Bounds on the strength of the ¹A₁ → ¹B₂ line of 4-fluoroaniline

4-Fluoroaniline, C₆H₆FN, is the planar ring C(NH₂)–CH–CH–C(F)–CH–CH, numbered 1 to 6 in that order, with N7 on C1 and F8 on C4. The ring atoms lie on a circle in the yz plane, with z pointing from its centre to C1 and numbers increasing from +z towards +y, and outside bonds are radial (120° angles within substituents). Its bonds, and their symmetric copies, are C1–C2 = 1.41, C2–C3 = 1.40, C3–C4 = 1.39, C1–N7 = 1.38, C4–F8 = 1.35, N–H = 1.01 and C–H = 1.09 Å. Ĥ is the Coulomb Hamiltonian of 10 π electrons (48 more are frozen) in 8 orbitals: π₁² π₂² π₃² π₄² π₅² of Hartree–Fock (RHF) in cc-pVDZ, and the 3 virtual π combinations closest to the STO-3G space. Its rounded integrals define a finite-basis problem, not the continuum one. Energies are in mEh, with totals counted from E(RHF) = −384.607 Eh. The Fock levels are π₁ −674 (85% on F8), π₂ −534, π₃ −443 (41% on N7), π₄ −345 (26% each on C2 and C6), π₅ −283 (24% on C4), π₆ 229 (26% each on C3 and C5), π₇ 255 (34% on C1) and π₈ 464 (20% on C1). Percentages are uncertified weights of orbitals on atoms and, below, of vectors in excitations i → a of the RHF determinant (only the largest are listed). The active orbitals are then relaxed to minimize the mean energy of the two states below (CASSCF), and keep their names.

ψ₀ is the lowest of 616 ¹A₁ states and ψ₁ the lowest of 560 ¹B₂ states (in C₂v), ω above it. Bound T = |⟨ψ₁|Σy|ψ₀⟩|, with the sum over electrons, in bohr, and this component's oscillator strength f = ⅔ωT² (ω in Eh), given sharp floors under the next level of each symmetry. The trial pairs φ₀, φ₁ start from the determinant with RHF's occupations and its best combination of single excitations (rank 0/1), and are improved by the Ritz method in their Krylov spaces. Bounds are rounded outwards. Widths are taken from the printed bounds; other table entries, intermediate steps and diagnostics use unrounded values.

As an exception, the bounds on f come from the printed ones on T and ω. The sines s₀ and s₁ and the margin e are rounded up, and the percentage after “at least” down.

ψ₁ is 58% π₅ → π₆ and 22% π₄ → π₇. The second levels, rounded down and proved by untimed Cholesky factorizations, are β = 215 for ¹A₁ (53% π₅ → π₇) and 214 for ¹B₂ (32% π₃ → π₆). Filling the highest eigenvalues of y in these orbitals, 2.39, 2.34, 0, 0 and 0, with 10 electrons gives ‖Σy‖ ≤ 9.5.

A trial state with mean energy E and spread σ is within an angle tan θ ≤ σ/(β − E) of its target; call the resulting sines s₀ and s₁. Let t = |⟨φ₁|Σy|φ₀⟩|, and let Δ_j = √(‖Σy φ_j‖² − t²) be the size of whatever else the operator makes of φ_j. Splitting each ψ along and across its φ, Cauchy–Schwarz puts T within e = s₁Δ₀ + s₀Δ₁ + s₀s₁‖Σy‖ of t cos θ₀ cos θ₁.

At Krylov 6, tan θ₀ ≤ 9.553/(215 + 69.65) and tan θ₁ ≤ 20.06/(214 − 103.24), so s₀ = 0.0336 and s₁ = 0.179. There t = 0.6207, Δ₀ = 2.10 (60% π₄ → π₇ and 18% π₅ → π₆) and Δ₁ = 2.03 (25% π₅ → π₈ and 24% π₅² → π₆²). So e = 0.179×2.10 + 0.0336×2.03 + 0.0336×0.179×9.5 ≈ 0.50, and T lies between 0.9834×0.6207 − e and 0.6207 + e, in [0.1, 1.2]. Temple's corrections σ²/(β − E) are 0.321 and 3.63, which put ω in [169.2, 173.3] about E₁ − E₀ = 172.88.
trial pair | dimensions | ms | t | Δ₀ | Δ₁ | s₀ | s₁ | T | ω | f
rank 0/1 | 1/6 | 0.4 | 0.9167 | 2.68 | 2.87 | no bound, as E > β | – | – | – | –
Krylov 2 | 2/2 | 2 | 0.7826 | 2.27 | 2.22 | 0.349 | 0.832 | [0, 6.2] | [−22, 218] | ≤ 5.6
Krylov 4 | 4/4 | 3 | 0.6688 | 2.09 | 2.03 | 0.114 | 0.352 | [0, 2.1] | [158, 178] | [0, 0.53]
Krylov 6 | 6/6 | 4 | 0.6207 | 2.10 | 2.03 | 0.0336 | 0.179 | [0.1, 1.2] | [169.2, 173.3] | [0, 0.17]
Krylov 8 | 8/8 | 5 | 0.5790 | 2.12 | 2.02 | 0.0136 | 0.105 | [0.31, 0.85] | [171.2, 172.6] | [0.010, 0.084]
Krylov 12 | 12/12 | 7 | 0.5379 | 2.13 | 1.99 | 0.00243 | 0.0175 | [0.495, 0.581] | [172.310, 172.346] | [0.028, 0.039]
Krylov 16 | 16/16 | 10 | 0.5355 | 2.13 | 1.99 | 0.000249 | 0.00440 | [0.525, 0.546] | [172.338, 172.341] | [0.0316, 0.0343]
Krylov 24 | 24/24 | 14 | 0.5354 | 2.13 | 1.99 | 4.11×10⁻⁶ | 0.000296 | [0.5347, 0.5361] | [172.339, 172.340] | [0.03284, 0.03303]

At Krylov 24, 99% of e comes from the upper state's angle alone; the upper state is 111 below its β, and the lower one 285. T's interval, of first order in the errors, is 0.26% of its middle wide, while ω's, of second order, is 0.00058%. This space has no diffuse or outer correlating orbitals, so the real line can lie far from the model's. The starting pair gives f = 0.123, at least 272% too high.